Forces and potentials from energy bounds for ¹A₁, ³B₂ and ¹B₂ in He₂H₂⁴⁺ (triangle with a long tail, R = 1.5 bohr)

Two electrons move in the continuum around fixed nuclei: He(1), He(2) and H(1) form an equilateral triangle of side R, and H(2) is a distance 2R beyond H(1), on the line from the triangle's centre, where R = 1.5. In atomic units Ĥ = h₁ + h₂ + 1/r₁₂, with h = −∇²/2 − 2/r_He(1) − 2/r_He(2) − 1/r_H(1) − 1/r_H(2). Energies omit the nuclear repulsion, 2·2/1.5 + 4/1.5 + 1/3 + 2·2/4.364 ≈ 6.583. The point group is C2v, with He(1) at (0, 0.75, −0.93), He(2) at (0, −0.75, −0.93), H(1) at (0, 0, 0.37) and H(2) at (0, 0, 3.37). In each of the sectors ¹A₁ (totally symmetric), ³B₂ (transforming like y) and ¹B₂, the levels are E₀ ≤ E₁ ≤ …, with each multiplet counted once. What does an enclosure of E₀ prove about the exact state?

Bounds are rounded outwards (lower ones and ρ down, upper ones up), and the factor 2λ + 2c − s is rounded up. Relative widths come from the printed numbers.

Certified lower bounds on the levels of h include −4.621 (1a₁), −3.682 (1b₂), −2.855 (2a₁) and −1.774 (2b₂). Their sums bound the levels of Ĥ, as the repulsion is positive. Bazley's projection, 1/r₁₂ ≥ (Q r₁₂ Q)⁻¹ with Q spanned by the pairs of 37 orbitals, restores part of it:

sector | some low configurations without repulsion | Bazley's E₀ ≥ | Bazley's E₁ ≥
¹A₁ | (1a₁)² −9.242, 1a₁ 2a₁ −7.476, (1b₂)² −7.364 | −8.320 | −6.786
³B₂ | 1a₁ 1b₂ −8.303, 1b₂ 2a₁ −6.537, 1a₁ 2b₂ −6.395 | −7.664 | −5.980
¹B₂ | 1a₁ 1b₂ −8.303, 1b₂ 2a₁ −6.537, 1a₁ 2b₂ −6.395 | −7.193 | −6.008

A normalized ψ of K correlated Gaussians has λ = ⟨Ĥ⟩ and r = (Ĥ − λ)ψ. Even with half its kinetic energy, h is certified to stay above −7.2. So with T the electrons' kinetic energy and any s > 0, Ĥ + c ≥ (T + s)/2 for c = 14.4 + s/2. Given ρ ≤ E₁ and μ ≥ ⟨r|(Ĥ + c)⁻¹|r⟩, the weighted Temple inequality bounds λ − E₀ by ε = μ(ρ + c)/(ρ − λ). Where Bazley's bound on E₀ is closer, ε is the distance to that. The part χ of ψ orthogonal to the exact state lies above ρ and has ⟨χ|Ĥ − E₀|χ⟩ ≤ ε, so ‖χ‖² ≤ b = ε/(ρ − λ) and ⟨χ|T|χ⟩ ≤ τ = 2ε + (2λ + 2c − s)b. By hydrogen's inequality ⟨χ|1/r|χ⟩ ≤ ‖χ‖‖∇χ‖, its 1/r₁₂ is at most √(bτ), and its Σ1/r over both electrons twice that. For an operator A ≥ 0, √⟨A⟩ obeys the triangle inequality, so the exact mean lies between the two values (√⟨ψ|A|ψ⟩ ± √⟨χ|A|χ⟩)², once the larger is divided by 1 − b. Each step is rounded outwards, with μ covering the rounding of λ, and each ± has one more unit in its last digit for the rounding of the root before it.

¹A₁ has ρ = −6.786, s = 2 and c = 15.4. Some smaller bases give:

K | λ | μ | ε | b | τ | √(T in ψ) ± √τ | exact T
32 | −8.27426 | 0.00116 | 0.00672 | 0.00452 | 0.0689 | 1.853 ± 0.264 | [2.5, 4.6]
64 | −8.274647 | 0.000139 | 0.000805 | 0.000541 | 0.00825 | 1.8527 ± 0.0910 | [3.10, 3.79]
128 | −8.2746948 | 1.50×10⁻⁵ | 0.0000868 | 5.84×10⁻⁵ | 0.000890 | 1.8527 ± 0.0300 | [3.32, 3.55]

At K = 256 (49 s), λ = −8.2746995 and μ = 1.99×10⁻⁶. Rounding up, ε = 0.0000116, b = 0.0000116/1.4886995 = 7.80×10⁻⁶, τ = 2·0.0000116 + 12.26·7.80×10⁻⁶ = 0.000119 and √(bτ) = 3.05×10⁻⁵.

A | mean in ψ | its root ± √(bound in χ) | exact mean | relative width
T | 3.43238 | 1.8527 ± 0.0111 | [3.391, 3.474] | 2.4%
1/r₁₂ | 0.868171 | 0.93176 ± 0.00554 | [0.857, 0.879] | 2.5%
Σ1/r_He(1) | 2.627599 | 1.62099 ± 0.00783 | [2.602, 2.654] | 2.0%
Σ1/r_H(1) | 1.586625 | 1.25961 ± 0.00783 | [1.566, 1.607] | 2.6%
Σ1/r_H(2) | 0.478229 | 0.69154 ± 0.00783 | [0.467, 0.490] | 4.8%

³B₂ has ρ = −5.98, s = 5 and c = 16.9. Some smaller bases give:

K | λ | μ | ε | b | τ | √(T in ψ) ± √τ | exact T
32 | −7.64500 | 0.000582 | 0.00382 | 0.00230 | 0.0388 | 2.153 ± 0.198 | [3.8, 5.6]
64 | −7.645243 | 7.18×10⁻⁵ | 0.000471 | 0.000283 | 0.00477 | 2.1527 ± 0.0692 | [4.34, 4.94]
128 | −7.6452706 | 8.60×10⁻⁶ | 0.0000564 | 3.39×10⁻⁵ | 0.000571 | 2.1527 ± 0.0240 | [4.53, 4.74]

At K = 256 (50 s), λ = −7.64527347 and μ = 1.36×10⁻⁶. Rounding up, ε = 0.00000892, b = 0.00000892/1.66527347 = 5.36×10⁻⁶, τ = 2·0.00000892 + 13.51·5.36×10⁻⁶ = 9.03×10⁻⁵ and √(bτ) = 2.21×10⁻⁵.

A | mean in ψ | its root ± √(bound in χ) | exact mean | relative width
T | 4.633962 | 2.15266 ± 0.00952 | [4.593, 4.676] | 1.8%
1/r₁₂ | 0.632036 | 0.79501 ± 0.00472 | [0.624, 0.640] | 2.5%
Σ1/r_He(1) | 2.753379 | 1.65933 ± 0.00666 | [2.731, 2.776] | 1.6%
Σ1/r_H(1) | 1.428758 | 1.19531 ± 0.00666 | [1.412, 1.445] | 2.3%
Σ1/r_H(2) | 0.468998 | 0.68483 ± 0.00666 | [0.459, 0.479] | 4.3%

¹B₂ has ρ = −6.008, s = 5 and c = 16.9. Some smaller bases give:

K | λ | μ | ε | b | τ | √(T in ψ) ± √τ | exact T
32 | −7.1026 | 0.00154 | 0.0154 | 0.0141 | 0.237 | 1.978 ± 0.488 | [2.2, 6.2]
64 | −7.10331 | 0.000192 | 0.00191 | 0.00175 | 0.0294 | 1.978 ± 0.173 | [3.2, 4.7]
128 | −7.103386 | 2.26×10⁻⁵ | 0.000225 | 0.000206 | 0.00346 | 1.9777 ± 0.0590 | [3.68, 4.15]

At K = 256 (44 s), λ = −7.1033947 and μ = 3.69×10⁻⁶. Rounding up, ε = 0.0000367, b = 0.0000367/1.0953947 = 3.36×10⁻⁵, τ = 2·0.0000367 + 14.60·3.36×10⁻⁵ = 0.000564 and √(bτ) = 0.000138.

A | mean in ψ | its root ± √(bound in χ) | exact mean | relative width
T | 3.91134 | 1.9777 ± 0.0239 | [3.81, 4.01] | 5.1%
1/r₁₂ | 1.05955 | 1.0293 ± 0.0119 | [1.035, 1.085] | 4.7%
Σ1/r_He(1) | 2.52655 | 1.5895 ± 0.0168 | [2.47, 2.59] | 4.7%
Σ1/r_H(1) | 1.49296 | 1.2219 ± 0.0168 | [1.452, 1.535] | 5.6%
Σ1/r_H(2) | 0.47511 | 0.6893 ± 0.0168 | [0.452, 0.499] | 9.9%

The total energy E is E₀ ∈ [λ − ε, λ] plus the centres' own [6.5832, 6.5833]. The virial theorem gives the force on a uniform stretch, −R dE/dR = E + ⟨T⟩:

state | E | E + ⟨T⟩ | dE/dR | the frame tends to
¹A₁ | [−1.6916, −1.6913] | [1.6994, 1.7827] | [−1.189, −1.132] | expand
³B₂ | [−1.0621, −1.0619] | [3.5309, 3.6141] | [−2.410, −2.353] | expand
¹B₂ | [−0.5203, −0.5200] | [3.2897, 3.4900] | [−2.33, −2.19] | expand

The exact means are ordered (with overlapping ones in braces) as follows.
T: ¹A₁ < ¹B₂ < ³B₂
1/r₁₂: ³B₂ < ¹A₁ < ¹B₂
Σ1/r_He(1): ¹B₂ < ¹A₁ < ³B₂
Σ1/r_H(1): ³B₂ < ¹B₂ < ¹A₁
Σ1/r_H(2): {¹B₂, ³B₂, ¹A₁}